Casimir bounds for Fe₇ as a ring of 7 with second-neighbour bonds

All 7 sites are Fe³⁺ (s = 5/2). H = Σ J Sᵢ·Sⱼ over 14 bonds (model values, cm⁻¹):
J = 30 on 1–3, 1–6, 2–4, 2–7, 3–5, 4–6, 5–7
J = 10 on 1–2, 1–7, 2–3, 3–4, 4–5, 5–6, 6–7
Bound E₀, the lowest of its 279,936 energies, by splitting H into solvable pieces.

Bounds are rounded outwards (lower ones down, upper ones up). Gaps, the slack and its shares come from the printed numbers.

If H is a sum of pieces, E₀ is at least the sum of their lowest eigenvalues. S(A) sums the spins on the sites A, so S(A)² = Σ s(s+1) + 2Σ Sᵢ·Sⱼ. Two such spins of sizes a and b, coupled to c (written a ⊗ b → c), have S(A)·S(B) = [c(c+1) − a(a+1) − b(b+1)]/2. Images are under the 14 symmetries generated by (2 7)(3 6)(4 5) and (1 2 3 4 5 6 7).

Minimizing each bond, E₀ ≥ −7×10×(5/2)×(5/2 + 1) − 7×30×(5/2)×(5/2 + 1) = −2450. That would need S₁·S(2,3,6,7) = −4×8.75 = −35, below its minimum −27.5.

A star is a site with some of its neighbours. A linear program shares the couplings among stars:
  5 S₁·S(2,3,6) ≥ −5×(5/2)×(15/2 + 1) = −106.25 [14 images]
  5 S₁·S(3,6) ≥ −5×(5/2)×(5 + 1) = −75; likewise S₂·S(4,7), S₃·S(1,5), S₄·S(2,6), S₅·S(3,7), S₆·S(1,4) and S₇·S(2,5)
Pairs in several pieces get their full J: 2×5 = 10 on 1–2; 6×5 = 30 on 1–3 (and pairs equivalent by symmetry). So E₀ ≥ −14×106.25 − 7×75 = −2012.5. No weights do better: ⟨Sᵢ·Sⱼ⟩ = −6.25 on 1–2, 1–7, 2–3, 3–4, 4–5, 5–6, 6–7; −7.5 on 1–3, 1–6, 2–4, 2–7, 3–5, 4–6, 5–7 obeys all such inequalities at this energy. But it makes S(1,2,3)² = 26.25 + 2×(−2×6.25 − 7.5) = −13.75, below its minimum 0.75.

Adding triangles:
  12.5 S₁·S(3,6) ≥ −12.5×(5/2)×(5 + 1) = −187.5; likewise S₂·S(4,7), S₃·S(1,5), S₄·S(2,6), S₅·S(3,7), S₆·S(1,4) and S₇·S(2,5)
  2.5 S(1,2,3)² ≥ 2.5×(1/2)×(3/2) = 1.875; likewise S(1,2,7)², S(1,6,7)², S(2,3,4)², S(3,4,5)², S(4,5,6)² and S(5,6,7)²
Pairs in several pieces get their full J: 2×5 = 10 on 1–2; 2×12.5 + 5 = 30 on 1–3 (and pairs equivalent by symmetry). Subtract the squares' s(s+1) terms, 52.5×8.75 = 459.375. So E₀ ≥ −7×187.5 + 7×1.875 − 459.375 = −1758.75. Bicliques such as S(1,4)·S(2,3,6) gain nothing.

S(A)², S(B)² and S(A)·S(B) commute, so mixed pieces are solvable too, bonded or not:
  (245/79) S(1…7)² ≥ (245/79)×(1/2)×(3/2) = 735/316
  (940/79) S₁·S(3,6) + (235/79) S(3,6)² is least at 5/2 ⊗ 5 → 5/2: (940/79)×(−15) + (235/79)×30 = −7050/79 [7 images]
  −(480/79) S₁·S(4,5) + (150/79) S(4,5)² is least at 5/2 ⊗ 4 → 13/2: −(480/79)×10 + (150/79)×20 = −1800/79 [7 images]
Pairs in several pieces get their full J: 490/79 + 300/79 = 10 on 1–2; 2×940/79 + 490/79 = 30 on 1–3; 490/79 + 470/79 − 2×480/79 = 0 on 1–4 (and pairs equivalent by symmetry). Subtract the squares' s(s+1) terms, (7105/79)×(35/4) = 248675/316. So E₀ ≥ 735/316 − 7×7050/79 − 7×1800/79 − 248675/316 = −123935/79.

Any state's mean energy bounds E₀ from above. A collinear state with 2, 3, 6 down frustrates 1–7, 2–3, 4–5, 5–7 and gives −6×187.5 − 4×62.5 + 3×62.5 + 187.5 = −1000. In a coupled state Sᵢ acts as gᵢS(A) (projection theorem), with g = 1 at first. Joining A to B adds the energy K times the product S(A)·S(B), where K = Σ J gᵢgⱼ over the bonds between them:
  Align S(2,5) to 5: g = 1/2.
  Align S(3,6) to 5: g = 1/2.
  S(2,5) with S₇, 5 ⊗ 5/2 → 5/2: product (8.75 − 30 − 8.75)/2 = −15, K = 2×30×(1/2) = 30, energy −450; g scales by (30 − 15)/8.75 = 12/7 and −5/7.
  S₁ with S(3,6), 5/2 ⊗ 5 → 5/2: product (8.75 − 8.75 − 30)/2 = −15, K = 2×30×(1/2) = 30, energy −450; g scales by (8.75 − 15)/8.75 = −5/7 and 12/7.
  S(1,3,6) with S(2,5,7), 5/2 ⊗ 5/2 → 3: product (12 − 8.75 − 8.75)/2 = −2.75, K = 2×10×(−5/7)×(6/7) + 10×(−5/7)×(−5/7) + 2×10×(6/7)×(6/7) + 30×(6/7)×(6/7) = 1450/49, energy −7975/98; g scales by 1/2 and 1/2.
  S(1,2,3,5,6,7) with S₄, 3 ⊗ 5/2 → 1/2: product (0.75 − 12 − 8.75)/2 = −10, K = 2×30×(3/7) + 2×10×(3/7) = 240/7, energy −2400/7.
So E₀ ≤ −2×450 − 7975/98 − 2400/7 < −1324.2, with S = 1/2.

method | certified E₀ | relative gap to −1510.2
14 bonds | ≥ −2450.0 | 62%
+ 77 stars | ≥ −2012.5 | 33%
+ 7 triangles | ≥ −1758.8 | 16%
+ 21 bicliques | ≥ −1758.8 | 16%
15 pieces as above | ≥ −1568.8 | 3.9%
SDP, ⟨O†O⟩ ≥ 0 for O linear in the spins (3 moments, <0.1 s) | ≥ −1791.9 | 19%
SDP, O quadratic (27 moments, <0.1 s) | ≥ −1530.4 | 1.3%
collinear | ≤ −1000.0 | 34%
coupled | ≤ −1324.2 | 12%
matrix-product state (54 multiplets kept, S = 1/2, 0.8 s) | ≤ −1510.2 | 0

Uncertified ⟨Sᵢ·Sⱼ⟩, averaged over images, in the matrix-product state (coupled state in brackets): −1.46 (−1.52) on 1–2, −6.70 (−5.80) on 1–3. The last split's slack, −1510.2 + 1568.8 = 58.6, divides among its pieces by how far their means in that state (from unrounded correlations) exceed their minima:
piece | mean | minimum | share with images
(940/79) S₁·S(3,6) + (235/79) S(3,6)² | −84.58 | −7050/79 | 56%
−(480/79) S₁·S(4,5) + (150/79) S(4,5)² | −19.08 | −1800/79 | 44%
(245/79) S(1…7)² | 735/316 | 735/316 | 0%